The Neumann gap of a polyomino of 17 squares

· · A · · ·
· B C D E F
· G H I J ·
K L M N O ·
P Q · · · ·

With ∂ψ/∂n = 0 on the boundary of these 17 unit squares, the continuum −∇² has λ₁ = 0. Bound λ₂. Does the Payne–Weinberger bound for convex regions survive?

Bounds are rounded outwards (lower ones down, upper ones up). Widths come from the printed bounds.

Let m be the mean of ψ on a square. Over adjacent pairs, Σ(m − m′)² ≤ ∫|∇ψ|², and the variance within the squares is at most ∫|∇ψ|²/π². Adding the variances between and within them gives 1/λ₂ ≤ 1/a + 1/π², where a is the gap of the squares' graph Laplacian.

Dropping BG, DI, EJ, LM, MN, NO and PQ leaves a tree. Join every pair of squares by its path. By Cauchy–Schwarz, 17/a is at most the largest total length of the paths through one link.

link | smaller side | sizes | each side's summed distances to it | total length
CH | ABCDEF | 6, 11 | 8, 22 | 6×11 + 11×8 + 6×22 = 286
GH | GKLPQ | 5, 12 | 8, 23 | 5×12 + 12×8 + 5×23 = 271
GL | KLPQ | 4, 13 | 4, 35 | 4×13 + 13×4 + 4×35 = 244
HI | IJNO | 4, 13 | 4, 28 | 4×13 + 13×4 + 4×28 = 216
CD | DEF | 3, 14 | 3, 35 | 3×14 + 14×3 + 3×35 = 189
DE | EF | 2, 15 | 1, 49 | 2×15 + 15×1 + 2×49 = 143
KL | KP | 2, 15 | 1, 49 | 2×15 + 15×1 + 2×49 = 143
IJ | JO | 2, 15 | 1, 42 | 2×15 + 15×1 + 2×42 = 129
EF | F | 1, 16 | 0, 64 | 16 + 64 = 80
KP | P | 1, 16 | 0, 64 | 16 + 64 = 80
JO | O | 1, 16 | 0, 57 | 16 + 57 = 73
LQ | Q | 1, 16 | 0, 51 | 16 + 51 = 67
IN | N | 1, 16 | 0, 44 | 16 + 44 = 60
AC | A | 1, 16 | 0, 40 | 16 + 40 = 56
BC | B | 1, 16 | 0, 40 | 16 + 40 = 56
HM | M | 1, 16 | 0, 35 | 16 + 35 = 51

So a ≥ 17/286 and λ₂ ≥ 0.0590. The full Laplacian has the diagonal (1, 2, 4, 3, 3, 1, 3, 4, 4, 3, 2, 4, 3, 3, 2, 2, 2). With 0.244 taken off it, the pivots are 0.756, 1.76, 1.86, 2.22, 2.31, 0.322, 1.95, 2.01, 1.96, 0.137, 1.76, −2.09, 15.7, 4.63, 2.10, 1.07, 0.00056. Only L's is negative, so a > 0.244 and λ₂ ≥ 0.238. From above, try a bilinear ψ with these corner values:

  ·   ·  −5  −5   ·   ·   ·
  ·   1  −2  −6 −13 −19 −21
  ·   4   1  −5 −12 −17 −21
 22  14   6  −2 −10 −12   ·
 22  20  13  −1  −8 −11   ·
 24  22  21   ·   ·   ·   ·

Summed from A to Q, ∫|∇ψ|² = (46 + 108 + 178 + 300 + 196 + 64 + 544 + 394 + 376 + 156 + 240 + 592 + 858 + 352 + 52 + 48 + 282)/6 = 2393/3, ∫ψ² = (748 + 90 + 412 + 3066 + 8470 + 13720 + 1672 + 196 + 2080 + 5928 + 13800 + 6616 + 996 + 1168 + 3808 + 17448 + 13128)/36 = 46673/18 and ∫ψ = −7/4. Without its mean, ψ gives λ₂ ≤ 0.308. On triangles of diameter h, Crouzeix–Raviart elements with Liu's correction, and conforming linear ones, give these lower and upper bounds:

h | edges | lower | upper | width/upper | time
1 | 113 | 0.258 | 0.309 | 17% | 10 ms
1/2 | 430 | 0.273 | 0.292 | 6.5% | 20 ms
1/4 | 1676 | 0.2786 | 0.2857 | 2.5% | 40 ms
1/8 | 6616 | 0.2807 | 0.2835 | 0.99% | 0.3 s (also bounding λ₃ to λ₆)

The farthest corners are 6 apart across and 4 in height. For a convex region, Payne and Weinberger would give λ₂ ≥ π²/52 ≥ 0.189. Here it happens to hold, since λ₂ ≥ 0.2807.